Choosing N-representability conditions beyond P, Q and G: 8 electrons in 8 orbitals of ketene with its C2–O bond stretched to 1.75 Å

Ketene (C₂H₂O, SMILES C=C=O, with its heavy atoms numbered from the left), with its C2–O bond stretched from 1.16 to 1.75 Å. It lies in the yz plane. Bond lengths in Å: C1–C2 1.29; C1–H4, C1–H5 1.07. We keep 8 electrons in 8 localized RHF/6-31G orbitals, and freeze the other 14. Filled in the mean field: 1 = σ(C1–H4), 2 = σ(C1–H5), 3 = σ(C2–O), 4 = πx(C1–C2). Empty: 5 = py(C2), 6 = πx*(C1–C2), 7 = σ*(C1–H4), 8 = σ*(C1–H5).

H = Σ h_pq E_pq + ½ Σ (pq|rs)(E_pq E_rs − δ_qr E_ps), where E_pq = a_p†a_q + b_p†b_q, and a and b annihilate up and down electrons. Our bounds are for this finite model, defined by these rounded integrals, with h_pq = h_qp, (pq|rs) = (qp|rs) = (rs|pq) and all others zero. Repulsion integrals under 15 were replaced by their mean field. All energies are in millihartree.
h11 = −3454, h22 = −3454, h33 = −2915, h44 = −3158, h55 = −2851, h66 = −2929, h77 = −2516, h88 = −2516, h12 = −98, h13 = 13, h15 = −25, h17 = −393, h18 = −47, h23 = 13, h25 = 25, h27 = −47, h28 = −393, h46 = −156, h57 = 63, h58 = −63, h78 = −19
(11|11) = 673, (11|22) = 411, (11|33) = 230, (11|44) = 391, (11|55) = 305, (11|66) = 397, (11|77) = 636, (11|88) = 410, (22|22) = 673, (22|33) = 230, (22|44) = 391, (22|55) = 305, (22|66) = 397, (22|77) = 410, (22|88) = 636, (33|33) = 619, (33|44) = 366, (33|55) = 510, (33|66) = 414, (33|77) = 219, (33|88) = 219, (44|44) = 466, (44|55) = 423, (44|66) = 472, (44|77) = 377, (44|88) = 377, (55|55) = 583, (55|66) = 455, (55|77) = 290, (55|88) = 290, (66|66) = 501, (66|77) = 383, (66|88) = 383, (77|77) = 654, (77|88) = 409, (88|88) = 654
(12|12) = 20, (14|14) = 21, (15|15) = 23, (16|16) = 24, (17|17) = 154, (18|18) = 20, (24|24) = 21, (25|25) = 23, (26|26) = 24, (27|27) = 20, (28|28) = 154, (34|34) = 27, (35|35) = 63, (36|36) = 43, (46|46) = 142, (56|56) = 18, (67|67) = 16, (68|68) = 16, (78|78) = 19
(11|12) = 20, (11|15) = 71, (11|25) = −19, (11|27) = 23, (11|28) = 99, (11|46) = 107, (11|58) = −17, (22|12) = 20, (22|15) = 19, (22|17) = 99, (22|18) = 23, (22|25) = −71, (22|46) = 107, (22|57) = 17, (33|12) = −15, (33|15) = −42, (33|17) = 29, (33|25) = 42, (33|28) = 29, (33|46) = −131, (44|17) = 78, (44|28) = 78, (44|57) = 16, (44|58) = −16, (44|78) = −15, (55|12) = −20, (55|15) = −45, (55|17) = 46, (55|18) = −16, (55|25) = 45, (55|27) = −16, (55|28) = 46, (55|46) = −105, (55|78) = −19, (66|17) = 83, (66|28) = 83, (66|57) = 19, (66|58) = −19, (77|12) = 15, (77|15) = 66, (77|17) = −23, (77|25) = −23, (77|27) = 19, (77|28) = 100, (77|46) = 106, (77|58) = −20, (88|12) = 15, (88|15) = 23, (88|17) = 100, (88|18) = 19, (88|25) = −66, (88|28) = −23, (88|46) = 106, (88|57) = 20
(12|18) = 18, (12|27) = 18, (12|46) = 18, (12|78) = 15, (14|16) = 21, (14|67) = 16, (15|46) = 38, (16|47) = 15, (16|67) = 17, (17|28) = 40, (17|46) = 36, (17|57) = 28, (18|27) = 15, (18|78) = 17, (24|26) = 21, (24|68) = 16, (25|46) = −38, (26|48) = 15, (26|68) = 17, (27|78) = 17, (28|46) = 36, (28|58) = −28, (34|36) = −33

How cheaply can we bound the energy E of the lowest singlet to within 3? The variational 2-RDM (two-electron reduced density matrix) lower bound, or bootstrap, is a semidefinite program. Its unknowns are the one- and two-body moments (expectation values), and it minimizes ⟨H⟩ under conditions that the true state meets. The moments that it finds, the minimizer, need not be those of any state. They can be taken real, and averaged over spin rotations and the changes of orbitals' signs that leave H unchanged. We start with the sum rules ⟨N⟩ = 8, ⟨E_pq N⟩ = 8⟨E_pq⟩ and ⟨S²⟩ = 0, and with ⟨O†O⟩ ≥ 0 for every O that removes two electrons (the P condition), adds two (Q) or moves one (G). At each step we try further conditions, going on to larger ones, up to a limit, if none gains much. We shortlist them by their results, and from that list keep the cheapest that meets the target, or else the cheapest that gains at least half as much as the best.

For orbital 1, say, α1 = a1†a1, β1 = b1†b1, α1′ = 1 − α1, n1 = E11, m1 = 2 − n1, q1 = n1 − 1, S1 is its spin, and z1, s1 and d1 project on zero, single and double occupation. A configuration lists the number of electrons in each orbital. The upper bound comes from a truncated configuration-interaction (CI) trial state, here multireference CISD (up to two electrons moved from 22220000 or 22200200), at −15707.65. Its main configurations, with their weights rounded down, are 22220000 93.5%, 22200200 3.0%, 02220020 0.65%, 20220002 0.65%, 22022000 0.46%, 21211100 0.38%. We build several such states with the help of full CI, which is affordable here, and pick one with a small error. Full CI also guides the search, by showing how much is left to gain. Numbers are computed in floating point unless they are called proved. Proved bounds are rounded outwards. Unproved energies and gains can be off by 1 in their last digit, as we round them so that they add up. Working uses the printed numbers, an expectation value given without working uses the unrounded moments, and a 0 may be a small number rounded.

Step 1. P, Q and G give −15724.01, which leaves a gap of 16.36. We show a few of the moments, rounded, in units of 10⁻³. We mostly pick ones that differ a lot from the trial state's, or that a test below depends on.
moment | meaning | trial state | minimizer
d6 | πx*(C1–C2) doubly occupied | 32 | 36
m2n8 | holes in σ(C1–H5) times electrons in σ*(C1–H5) | 30 | 48
m3m4 | holes in σ(C2–O) times holes in πx(C1–C2) | 1 | 46
m3n6 | holes in σ(C2–O) times electrons in πx*(C1–C2) | 4 | 55
n6n8 | electrons in πx*(C1–C2) times electrons in σ*(C1–H5) | 3 | 24
S4·S6 | spin correlation of πx(C1–C2) and πx*(C1–C2) | −6 | −11
E71² | a pair from σ(C1–H4) to σ*(C1–H4) | −163 | −202
Against the trial state, the minimizer changes the terms of H that move no electrons by +23.8. Among the others, it saves most on moving a pair from σ(C1–H4) to σ*(C1–H4) (−6.0), then a pair from σ(C1–H5) to σ*(C1–H5) (−6.0), then two electrons from σ(C1–H4) and πx(C1–C2) to py(C2) and πx*(C1–C2) (−4.8).
With K = n5 + n6 + n7 + n8 electrons excited, ⟨K(K − 1)⟩/⟨K⟩ would be 1 for double excitations alone. It is 1.04 in the trial state and 2.58 in the minimizer, whose excitations come in larger bunches.

Erdahl's T1 condition is ⟨O†O + OO†⟩ ≥ 0 for any sum O of products of three annihilators. The three-body terms cancel. T2 is like T1, but for products of a creator followed by two annihilators. The negative eigenvalues of the whole T1 matrix, over spin orbitals, add up to −493 in those units, with most weight on products of the orbitals 356 (9%), 147 (6%), 248 (6%) and 367 (5%). Those of T2 add up to −2401, led by 4†36 (3%), 4†35 (3%), 6†46 (2%) and 6†45 (2%).

To find the numbered tests, we scan thousands of simple inequalities at the minimizer, and pick a few that it breaks, favouring short ones with a large estimated gain. For contrast, we sometimes add one that it meets.

(1) The spin of πx(C1–C2) can couple to πx*(C1–C2) only while that holds one electron, and S4·S6 is −¾ in a singlet and ¼ in a triplet. So S4·S6 ≥ −¾ s6.
⟨¾ s6 + S4·S6⟩ = ¾(11) + (−11) = −2.75, which is impossible. The trial state gives 2.3. Mixing in 2.75/5.05 ≈ 54% of the trial state would repair it, so alone it can close at most that much of the gap.

(2) This tests the amplitude for moving two electrons from σ(C1–H5) and πx*(C1–C2) to πx(C1–C2) and σ*(C1–H5) with the T2 operators u = E68a2, v = E42a2 and w = E48a5, writing (u,v) for ⟨u†v + vu†⟩.
(u,u) = ⟨n8 + ½ m2n6 − ½ m2n8 − ½ n6n8 − 2 S6·S8⟩ = 25 + ½(22) − ½(48) − ½(24) − 2(−1) = 2
(v,v) = ⟨½ m4 + z2 − ½ m2m4⟩ = ½(87) + 13 − ½(23) = 45
(w,w) = ⟨2 − m4 − n5 − n8 + ½ m4n5 + ½ m4n8 + ½ n5n8 − 2 S4·S8⟩ = 2000 − 87 − 40 − 25 + ½(45) + ½(25) + ½(26) − 2(1) = 1894
(u,v) = ⟨½ E42E86⟩ = ½(−32) = −16
(u,w) = ⟨−½ E52E64⟩ = −½(184) = −92
(v,w) = ⟨½ E52E82⟩ = ½(−30) = −15
For O = 19u + 7v + w, (O,O) = 361(2) + 49(45) + 1894 + 266(−16) + 38(−92) + 14(−15) = −3141, which is impossible. The trial state gives 983. So alone it can close at most 3141/4124 ≈ 76% of the gap.

T2′ extends T2 by letting each of its two squares add its own single annihilators, on any of the same orbitals, to O. Braces limit O to some orbitals. Three sets in braces give the orbitals for each of O's three factors. Doublet or quartet limits O to that spin. We can ask that a few orbitals have a positive reduced density matrix, with only the electron numbers and spins that the other orbitals can complete. Its higher moments are new unknowns, shared with any other condition on those orbitals.
A condition's cost is its number of Lagrange multipliers: one for an equation or inequality, and r(r + 1)/2 for each spin block with r rows, which makes 6304 for P, Q and G. Its least eigenvalue is that of its matrix at the current minimizer, in the moments' units, with a row for each distinct product of operators. Its gain is the rise in the bound when we add it and solve again. A density matrix has a row for each allowed state. Higher moments are chosen to make the least eigenvalue as large as possible, even where kept conditions share them.
To search for good orbitals for a type of condition, we estimate the gains of many choices, solve with up to three of the most promising, and list the best. Other candidates may just take the orbitals of a numbered test. In all we solve with 14 conditions, and list 9.
condition | cost | least eigenvalue | gain
(2) alone | 1 | – | 0.60
(1) alone | 1 | – | 0.17
(1) for every choice of orbitals | 56 | – | 0.17
T2 on {4,6}†{2,5}{2,8} | 126 | −5.8 | 1.63
T1 on {3,6}{4,5,6}{4,5,6} | 130 | −12 | 1.92
T2′ on {1,5,7}†{1,5}{4,6} | 673 | −6.7 | 1.59
T1 on {1,2,5,7,8} | 875 | −3.4 | 3.08
quartet T2 on {1,2,4,5,6,7,8}†{2,6,8}{4,6,8} | 903 | −5.2 | 2.46
density matrix of {1,4,6,7} | 945 | −0.13 | 2.30
We keep T2 on {4,6}†{2,5}{2,8}, and the gap falls to 14.73.

Step 2.
moment | meaning | trial state | minimizer
d6 | πx*(C1–C2) doubly occupied | 32 | 36
m3m4 | holes in σ(C2–O) times holes in πx(C1–C2) | 1 | 38
m3n6 | holes in σ(C2–O) times electrons in πx*(C1–C2) | 4 | 51
m4n6 | holes in πx(C1–C2) times electrons in πx*(C1–C2) | 136 | 149
E71² | a pair from σ(C1–H4) to σ*(C1–H4) | −163 | −204
⟨K(K − 1)⟩/⟨K⟩ is 2.50, against 1.04 in the trial state.

The negative eigenvalues of T1 add up to −479, led by 356 (8%), 147 (7%), 367 (5%) and 145 (4%). Those of T2 add up to −2263, led by 4†36 (3%), 4†35 (2%), 6†46 (2%) and 1†36 (2%).

(3) An odd number of electrons in σ(C2–O), πx(C1–C2) and πx*(C1–C2) leaves a net spin. With Y = m3 + m4 − n6 − 1 and T = S3 − S4 − S6, Y + 2Tz is odd, so its square is at least 1, and averaging over rotations gives 3Y² + 4T² ≥ 3.
⟨Y²⟩ = ⟨1 − m3 − m4 + 3 n6 + 2 z3 + 2 z4 + 2 d6 + 2 m3m4 − 2 m3n6 − 2 m4n6⟩ = 1000 − 26 − 89 + 3(84) + 2(13) + 2(33) + 2(36) + 2(38) − 2(51) − 2(149) = 977
⟨T²⟩ = ⟨¾ s3 + ¾ s4 + ¾ s6 − 2 S3·S4 − 2 S3·S6 + 2 S4·S6⟩ = ¾(1) + ¾(23) + ¾(12) − 2(0) − 2(0) + 2(−11) = 5
⟨3Y² + 4T² − 3⟩ = 3(977) + 4(5) − 3000 = −49, which is impossible. The trial state gives 24.8. So alone it can close at most 49/73.8 ≈ 66% of the gap.

(4) W = S4·S6 − S5·S6 vanishes unless πx*(C1–C2) has an unpaired electron. If only orbital 4 has one too, W ≥ −¾, and if only 5 has, W ≥ −¼. If both have, W is 0 in the quartet and ±½√3 in the doublets. So, rounding down, W ≥ −⅞ s6.
⟨⅞ s6 + S4·S6 − S5·S6⟩ = ⅞(12) + (−11) − 4 = −4.5, which is impossible. The trial state gives 3. So alone it can close at most 4.5/7.5 ≈ 60% of the gap.

We solve with 12 conditions, and list 8.
condition | cost | least eigenvalue | gain
(4) alone | 1 | – | 0.10
(3) alone | 1 | – | 0.18
density matrix of {3,4,6} | 105 | −0.58 | 0.83
density matrix of {4,5,6} | 105 | −0.92 | 0.94
quartet T2 on {1,4,5,6,7,8}†{1,6,7}{4,6,7} | 666 | −4.5 | 2.19
T2′ on {1,5,7}†{1,5}{4,6} | 673 | −7.1 | 1.65
T1 on {1,2,5,7,8} | 875 | −4.0 | 2.36
T1 on {1,2,3}{4,5,6}{3,4,5,6} | 1023 | −12 | 2.56
We keep quartet T2 on {1,4,5,6,7,8}†{1,6,7}{4,6,7}, and the gap falls to 12.54.

Step 3. The unit is now 10⁻⁴.
moment | meaning | trial state | minimizer
m2m3 | holes in σ(C1–H5) times holes in σ(C2–O) | 0 | 270
m3n5 | holes in σ(C2–O) times electrons in py(C2) | 196 | 490
m3n6 | holes in σ(C2–O) times electrons in πx*(C1–C2) | 35 | 470
n5n6 | electrons in py(C2) times electrons in πx*(C1–C2) | 91 | 503
E51E64 | electrons from σ(C1–H4) to py(C2) and from πx(C1–C2) to πx*(C1–C2) | −1210 | −1941
⟨K(K − 1)⟩/⟨K⟩ is 2.37, against 1.04 in the trial state.

The negative eigenvalues of T1 add up to −3785, led by 356 (6%), 367 (5%), 368 (5%) and 248 (4%). Those of T2 add up to −18107, led by 4†36 (3%), 6†45 (3%), 4†35 (2%) and 6†46 (2%).

(5) This tests the amplitude for moving two electrons from πx(C1–C2) and py(C2) to σ(C1–H5) and πx*(C1–C2) with the T2′ operators u = E25a3, v = E46a3, w = E51a3 and x = q5a3.
(u,u) = ⟨m3 − ½ m2m3 + ½ m2n5 − ½ m3n5 − 2 S2·S5⟩ = 64
(v,v) = ⟨m3 − ½ m3m4 − ½ m3n6 + ½ m4n6 − 2 S4·S6⟩ = 784
(w,w) = ⟨2 − m1 − m3 − n5 + ½ m1m3 + ½ m1n5 + ½ m3n5 − 2 S1·S5⟩ = 19681
(x,x) = ⟨1 − n5 + 2 d5⟩ = 9848
(u,v) = ⟨E64E25⟩ = −286
(u,w) = ⟨E51E52⟩ = −193
(u,x) = ⟨−E52 + E52n5 + ½ E52m3⟩ = −504
(v,w) = ⟨E51E64⟩ = −1941
(v,x) = ⟨−E64 + E64n5⟩ = −194
(w,x) = ⟨E51n5 − ½ E51m3⟩ = 20
For O = 17u + 8v + w + x, (O,O) = 289(64) + 64(784) + 19681 + 9848 + 272(−286) + 34(−193) + 34(−504) + 16(−1941) + 16(−194) + 2(20) = −37409, which is impossible. The trial state gives 27758.

(6) This tests the amplitude for moving a pair from πx(C1–C2) to πx*(C1–C2) with the T1 operators u = a3a6b6, v = a3a5b5 and w = a3a4b4.
(u,u) = ⟨α3α6β6 + α3′α6′β6′⟩ = ⟨½ m3 + d6 − ½ m3n6⟩ = ½(257) + 351 − ½(470) = 244.5
(v,v) = ⟨α3α5β5 + α3′α5′β5′⟩ = ⟨½ m3 + d5 − ½ m3n5⟩ = ½(257) + 121 − ½(490) = 4.5
(w,w) = ⟨α3α4β4 + α3′α4′β4′⟩ = ⟨1 − ½ m3 − m4 + z4 + ½ m3m4⟩ = 10000 − ½(257) − 880 + 339 + ½(342) = 9501.5
(u,v) = ⟨a6†b6†b5a5⟩ = ⟨½ E65²⟩ = ½(1) = 0.5
(u,w) = ⟨a6†b6†b4a4⟩ = ⟨½ E64²⟩ = ½(−3372) = −1686
(v,w) = ⟨a5†b5†b4a4⟩ = ⟨½ E54²⟩ = ½(746) = 373
For O = 5u − 4v + w, (O,O) = 25(244.5) + 16(4.5) + 9501.5 − 40(0.5) + 10(−1686) − 8(373) = −4178, which is impossible. The trial state gives 694.

We solve with 28 conditions, and list 12. From a long list like this one we also drop some at random, but never the best of all.
condition | cost | least eigenvalue | gain
(6) alone | 1 | – | 0.53
T1 on {3,4,5,6} | 220 | −101 | 1.00
T2′ on {2,4,5}†{3}{1,5,6} | 510 | −53 | 0.38
T2′ on {4,5,6,8}†{4,6}{4,5,6} | 898 | −82 | 0.61
density matrix of {3,4,5,6} | 945 | −2.4 | 1.70
T2′ on {1,2,3,6}†{3,4}{3,5,6} | 1806 | −73 | 0.77
density matrices of {1,4,5,6} and {3,4,5,6} | 1890 | −2.5 | 2.44
T2 on {1,2,3,4,5,6,7}†{3,6}{4,5} | 2002 | −74 | 0.77
T1 on {2,3,4,5,6,8} | 2695 | −105 | 2.52
T2′ on {3,4,5,6} | 2928 | −111 | 1.02
T2′ on {1,2,3,4,5,6}†{3,4,5}{4,5,6} | 5322 | −82 | 2.00
T1 on {1,2,3,6,8}{3,4,5,6,8}{1,2,3,4,5,8} | 6516 | −106 | 3.94
We keep the density matrices of {1,4,5,6} and {3,4,5,6}, and the gap falls to 10.10.

Step 4.
moment | meaning | trial state | minimizer
m2m3 | holes in σ(C1–H5) times holes in σ(C2–O) | 0 | 263
m2n6 | holes in σ(C1–H5) times electrons in πx*(C1–C2) | 74 | 278
m3n8 | holes in σ(C2–O) times electrons in σ*(C1–H5) | 1 | 259
n5n8 | electrons in py(C2) times electrons in σ*(C1–H5) | 3 | 255
E82² | a pair from σ(C1–H5) to σ*(C1–H5) | −1626 | −1851
Against the trial state, the minimizer changes the terms of H that move no electrons by +19.7. Among the others, it saves most on moving a pair from σ(C1–H5) to σ*(C1–H5) (−3.5), then two electrons from σ(C1–H4) and πx(C1–C2) to py(C2) and πx*(C1–C2) (−3.3), then two electrons from σ(C1–H5) and πx(C1–C2) to py(C2) and πx*(C1–C2) (−3.2).
⟨K(K − 1)⟩/⟨K⟩ is 1.96, against 1.04 in the trial state.

The negative eigenvalues of T1 add up to −2353, led by 256 (6%), 248 (5%), 268 (5%) and 246 (4%). Those of T2 add up to −12249, led by 2†38 (3%), 5†38 (2%), 2†26 (2%) and 2†24 (2%).

(7) An orbital that is empty or doubly occupied acts as a spin ½ (Anderson's pseudospin), which adding a pair flips. W = ¼[(n2 − 1)(n3 − 1) + (E23² + E32²)] is a product of the pseudospins of σ(C1–H5) and σ(C2–O). It is ¼ or −¾ if neither is singly occupied, and otherwise 0. So W ≤ ¼(1 − s2).
⟨¼(1 − s2) − W⟩ = ⟨¼ m3 + ½ z2 − ¼ m2m3 − ½ E32²⟩ = ¼(202) + ½(118) − ¼(263) − ½(67) = 10.25, so it holds. The trial state gives 52.

(8) This tests the amplitude for moving two electrons from σ(C1–H5) and πx*(C1–C2) to πx(C1–C2) and σ*(C1–H5) with the T1 operators u = b2a4a6, v = a2a4b6, w = a2b4a6 and x = a4b4a8.
(u,u) = ⟨β2α4α6 + β2′α4′α6′⟩ = ⟨½ n6 + ¼ m2m4 − ¼ m2n6 − ¼ m4n6 − ⅓ S2·S4 − ⅓ S2·S6 + ⅓ S4·S6⟩ = 9
(v,v) = ⟨α2α4β6 + α2′α4′β6′⟩ = ⟨½ n6 + ¼ m2m4 − ¼ m2n6 − ¼ m4n6 + ⅓ S2·S4 − ⅓ S2·S6 − ⅓ S4·S6⟩ = 62
(w,w) = ⟨α2β4α6 + α2′β4′α6′⟩ = ⟨½ n6 + ¼ m2m4 − ¼ m2n6 − ¼ m4n6 − ⅓ S2·S4 + ⅓ S2·S6 − ⅓ S4·S6⟩ = 64
(x,x) = ⟨α4β4α8 + α4′β4′α8′⟩ = ⟨½ n8 + z4 − ½ m4n8⟩ = 369
(u,v) = ⟨−a2†b6†b2a6⟩ = ⟨⅔ S2·S6⟩ = −1
(u,w) = ⟨−a2†b4†b2a4⟩ = ⟨⅔ S2·S4⟩ = −3
(u,x) = ⟨−a8†b4†b2a6⟩ = ⟨−⅓ E42E86 − ⅙ E82E46⟩ = 85
(v,w) = ⟨−a4†b6†b4a6⟩ = ⟨⅔ S4·S6⟩ = −55
(v,x) = ⟨a8†b4†b6a2⟩ = ⟨⅙ E42E86 + ⅓ E82E46⟩ = −16
(w,x) = ⟨a4†a8†a6a2⟩ = ⟨⅙ E42E86 − ⅙ E82E46⟩ = −69
For O = 6u − 3v − 3w − 2x, (O,O) = 36(9) + 9(62) + 9(64) + 4(369) − 36(−1) − 36(−3) − 24(85) + 18(−55) + 12(−16) + 12(−69) = −972, which is impossible. The trial state gives 957. So alone it can close at most 972/1929 ≈ 50% of the gap.

(9) This tests the amplitude for moving two electrons from σ(C1–H5) and πx(C1–C2) to py(C2) and πx*(C1–C2) with the T2′ operators u = E52a8, v = E46a8 and w = q4a8.
(u,u) = ⟨n8 + ½ m2n5 − ½ m2n8 − ½ n5n8 − 2 S2·S5⟩ = 93
(v,v) = ⟨2 − m4 − n6 − n8 + ½ m4n6 + ½ m4n8 + ½ n6n8 − 2 S4·S6⟩ = 19166
(w,w) = ⟨1 − m4 + 2 z4⟩ = 9829
(u,v) = ⟨E52E64⟩ = 1627
(u,w) = ⟨E52 − E52m4⟩ = 452
(v,w) = ⟨−E64m4 + ½ E64n8⟩ = 20
For O = 14u − v − w, (O,O) = 196(93) + 19166 + 9829 − 28(1627) − 28(452) + 2(20) = −10949, which is impossible. The trial state gives 7093. So alone it can close at most 10949/18042 ≈ 61% of the gap.

We solve with 8 conditions, and list 5.
condition | cost | least eigenvalue | gain
(9) alone | 1 | – | 0.18
(8) alone | 1 | – | 0.06
T1 on {1,2,5,7,8} | 875 | −26 | 1.60
T1 on {4,6,7,8}{1,2,5,6,8}{1,2,5,6,7,8} | 5348 | −64 | 3.50
T2′ on {1,2,5,6,7,8}†{2,4}{2,5,6,8} | 6363 | −53 | 1.59
We keep T1 on {4,6,7,8}{1,2,5,6,8}{1,2,5,6,7,8}, and the gap falls to 6.60.

Step 5.
moment | meaning | trial state | minimizer
n5 | electrons in py(C2) | 205 | 332
m2n5 | holes in σ(C1–H5) times electrons in py(C2) | 59 | 224
n5n8 | electrons in py(C2) times electrons in σ*(C1–H5) | 3 | 157
E53² | a pair from σ(C2–O) to py(C2) | −1368 | −1730
E82² | a pair from σ(C1–H5) to σ*(C1–H5) | −1626 | −1769
⟨K(K − 1)⟩/⟨K⟩ is 1.68, against 1.04 in the trial state.

The negative eigenvalues of T1 add up to −726, led by 345 (8%), 356 (7%), 238 (5%) and 167 (4%). Those of T2 add up to −4433, led by 6†46 (3%), 2†24 (2%), 4†46 (2%) and 5†28 (2%).

We solve with 13 conditions, and list 10.
condition | cost | least eigenvalue | gain
density matrices of all pairs | 420 | −0.60 | 0.00
density matrices of {1,2,3}, {1,2,5}, {1,5,7} and {2,5,8} | 420 | −1.5 | 0.51
T1 on {1,2,5,7,8} | 875 | −10 | 0.23
density matrix of {1,2,5,8} | 945 | −0.52 | 0.56
T1 on {3}{1,2,4,5,6,7}{1,2,4,5,6,8} | 1359 | −9.6 | 0.21
quartet T2 on {1,2,5,6,7,8}†{1,4,5,6,8}{2,4,5,6,8} | 4095 | −21 | 0.83
quartet T2 on {1,2,5,6,7,8}†{1,4,5,6,7,8}{2,4,5,6,7,8} | 8001 | −23 | 1.42
quartet T2 on {1,2,5,6,7}†{1,3,4,5,6,7,8}{2,3,4,5,6,7,8} | 9870 | −24 | 1.04
all of T1 | 15792 | −24 | 1.34
T2′ on {1,2,5,6,8}†{2,4,5,6}{1,2,4,6,8} | 16513 | −23 | 0.85
We keep quartet T2 on {1,2,5,6,7,8}†{1,4,5,6,8}{2,4,5,6,8}, and the gap falls to 5.77.

Step 6.
moment | meaning | trial state | minimizer
n5 | electrons in py(C2) | 205 | 333
n5n7 | electrons in py(C2) times electrons in σ*(C1–H4) | 3 | 149
n5n8 | electrons in py(C2) times electrons in σ*(C1–H5) | 3 | 125
E53² | a pair from σ(C2–O) to py(C2) | −1368 | −1702
E52E64 | electrons from σ(C1–H5) to py(C2) and from πx(C1–C2) to πx*(C1–C2) | 1210 | 1480
⟨K(K − 1)⟩/⟨K⟩ is 1.64, against 1.04 in the trial state.

The negative eigenvalues of T1 add up to −677, led by 356 (7%), 345 (6%), 268 (4%) and 178 (4%). Those of T2 add up to −3679, led by 6†46 (3%), 4†46 (2%), 7†17 (2%) and 4†28 (2%).

We solve with 5 conditions, and list 4.
condition | cost | least eigenvalue | gain
density matrix of {1,2,5,7} | 945 | −0.49 | 0.50
quartet T2 on {1,2,5,6,7,8}†{1,4,5,6,7,8}{2,4,5,6,7,8} | 8001 | −16 | 0.59
all of T1 | 15792 | −24 | 1.10
T2′ on {1,2,3,4,5,6,7}†{1,3,4,5,7}{2,3,4,5,7} | 37443 | −53 | 0.74
We keep quartet T2 on {1,2,5,6,7,8}†{1,4,5,6,7,8}{2,4,5,6,7,8}, and the gap falls to 5.18.

Step 7.
moment | meaning | trial state | minimizer
m3 | holes in σ(C2–O) | 114 | 184
n5 | electrons in py(C2) | 205 | 322
n5n8 | electrons in py(C2) times electrons in σ*(C1–H5) | 3 | 116
E53² | a pair from σ(C2–O) to py(C2) | −1368 | −1667
E52E64 | electrons from σ(C1–H5) to py(C2) and from πx(C1–C2) to πx*(C1–C2) | 1210 | 1466
Against the trial state, the minimizer changes the terms of H that move no electrons by +12.7. Among the others, it saves most on moving two electrons from σ(C1–H5) and πx(C1–C2) to py(C2) and πx*(C1–C2) (−1.9), then a pair from σ(C2–O) to py(C2) (−1.9), then two electrons from σ(C1–H4) and πx(C1–C2) to py(C2) and πx*(C1–C2) (−1.8).
⟨K(K − 1)⟩/⟨K⟩ is 1.56, against 1.04 in the trial state.

The negative eigenvalues of T1 add up to −645, led by 356 (7%), 178 (6%), 167 (6%) and 345 (5%). Those of T2 add up to −3033, led by 6†46 (2%), 4†28 (2%), 4†17 (2%) and 4†46 (2%).

condition | cost | least eigenvalue | gain
density matrices of all pairs | 420 | 0.44 | 0.00
all of T1 | 15792 | −22 | 0.80
quartet T2 | 25200 | −23 | 0.52
We keep all of T1, and the gap falls to 4.38.

In one more step we solve with 1 condition, but the one that we would keep narrows the gap by only 5%. We stop without it.

These seven additions cost 35918, and fall short of the target. Leaving out each addition in turn would lose 0.00, 0.00, 0.26, 0.00, 0.00, 0.29 and 0.80. For comparison, P, Q and G would leave 5.79 with all of T1 at a cost of 15792, or 1.82 with all of T2′ at a cost of 164856.

For the conditions that we kept, the Lagrange multipliers write H as a constant plus terms with nonnegative expectation values (a sum-of-squares certificate, too long to print). Rounding them and the trial state, checking in exact arithmetic and rounding the result outwards proves −15712.03 ≤ E ≤ −15707.64.
Evaluating the certificate in the trial state shows where the remaining gap is, rounded so as to add up: 0.38 in P, 0.24 in Q, 1.70 in G, 0.20 in the density matrices of {1,4,5,6} and {3,4,5,6}, 0.67 in quartet T2 on {1,2,5,6,7,8}†{1,4,5,6,7,8}{2,4,5,6,7,8} and 1.19 in all of T1. The other conditions have under 0.01 each. Full CI gives −15709.02, so 1.37 of the gap is the trial state's own error.